Delsarte–Yudin bounds for 15 particles on the sphere S⁵ with the soft-core repulsion 1/(1 + (r/1.2)³)

N = 15 classical particles lie on the unit sphere in ℝ⁶, and r is the chord between two. The energy E sums 1/(1 + (r/1.2)³) over all 105 pairs, and E₀ is its minimum. Particles may coincide.

Bounds, including those on the energy's second difference in N, are rounded outwards (lower ones down, upper ones up). Gaps and the slack on the trial come from the printed bounds.

Write 1/(1 + (r/1.2)³) as f(t), with t = x·y = 1 − r²/2. The zonal polynomials of S⁵ are P₁ = t, P₂ = (6t² − 1)/5, P₃ = (8t³ − 3t)/5, P₄ = (80t⁴ − 48t² + 3)/35, P₅ = (24t⁵ − 20t³ + 3t)/7, … By the addition theorem, each structure factor S_k = 1 + (2/15) Σ_pairs P_k(t) is a sum of squares. For h = Σ c_k P_k,
E = 112.5 c₀ − 7.5 h(1) + Σ_pairs (f − h) + 7.5 Σ_(k≥1) c_k S_k,
so E₀ ≥ 112.5 c₀ − 7.5 h(1) if h ≤ f and c₁, c₂, … ≥ 0. Numerically f = 0.420 + 0.394 P₁ + 0.205 P₂ + 0.0556 P₃ − 0.0111 P₄ − 0.0248 P₅ − 0.0186 P₆ + … The negative P₄ term rules out h = f.

Linear programs find h, and interval arithmetic proves h ≤ f. The dual optimum (uncertified) gives a particle w partners at each contact point t, and its first negative S_k shows the least degree worth trying next.
degree | t (w) with w ≥ 0.01 | f(t) | lower bound | next S_k ≤ −0.002 (k ≤ 14) | seconds
1 | −0.071 (14) | 0.355 | 37.29 | S₂ = −1.7 | 0.03
2 | −1 (1.5), 0.038 (12.5) | 0.178, 0.393 | 38.889 | S₃ = −0.77 | 0.05
3 | −1 (1.3), 0 (12.5), 1 (0.25) | 0.178, 0.379, 1 | 39.0944 | – | 0.05

The best of 300 descents has, numerically, the same distances around every particle. Its pairs lie at t = −0.809 (×15), 0 (×75), 0.309 (×15), where f = 0.2007, 0.3792, 0.5154 (at the unrounded t). Its S_k start 0, 0, 0, 2.1, 1.1, 0.48. Its verified energy gives 39.0944 ≤ E₀ ≤ 39.1852. Random positions average 44.147, so the correlation energy (the amount that the upper bound saves) is 4.962. Relative to the correlation energy, the gap is 38% at degree 1, 6.0% at 2 and 1.8% at 3.

A short certificate is exactly
h = 0.41416 + 0.3749 P₁ + 0.1746 P₂ + 0.0363 P₃,
with h ≤ f proved on 22 subintervals. It has h(1) = 0.99996 against f(1) = 1, so E₀ ≥ 39.0933. Its slack on the trial is 0.0919. From unrounded values, the S_k supply under 0.1% of that. The table shares out the rest, assigning the trial's pairs to the nearest local minimum of f − h.
t | P₁, P₂, P₃ | f | h | pairs | share of slack
−1 | −1, 1, −1 | 0.17763 | 0.17756 | 15 | 12.4%
−0.0001 | −0.0001, −0.2, 6×10⁻⁵ | 0.37921 | 0.37920 | 90 | 87.6%
1 | 1, 1, 1 | 1.00000 | 0.99996 | 0 | 0%

The same h gives E₀ ≥ 0.20708N² − 0.49998N for every N.
N | lower | upper
13 | 28.4967 | 28.5628
14 | 33.5879 | 33.6640
15 | 39.0933 | 39.1852
16 | 45.012 | 45.152
17 | 51.346 | 51.547
With the best bounds for 15, this puts E₀(16) − 2E₀(15) + E₀(14) between 0.22 and 0.63.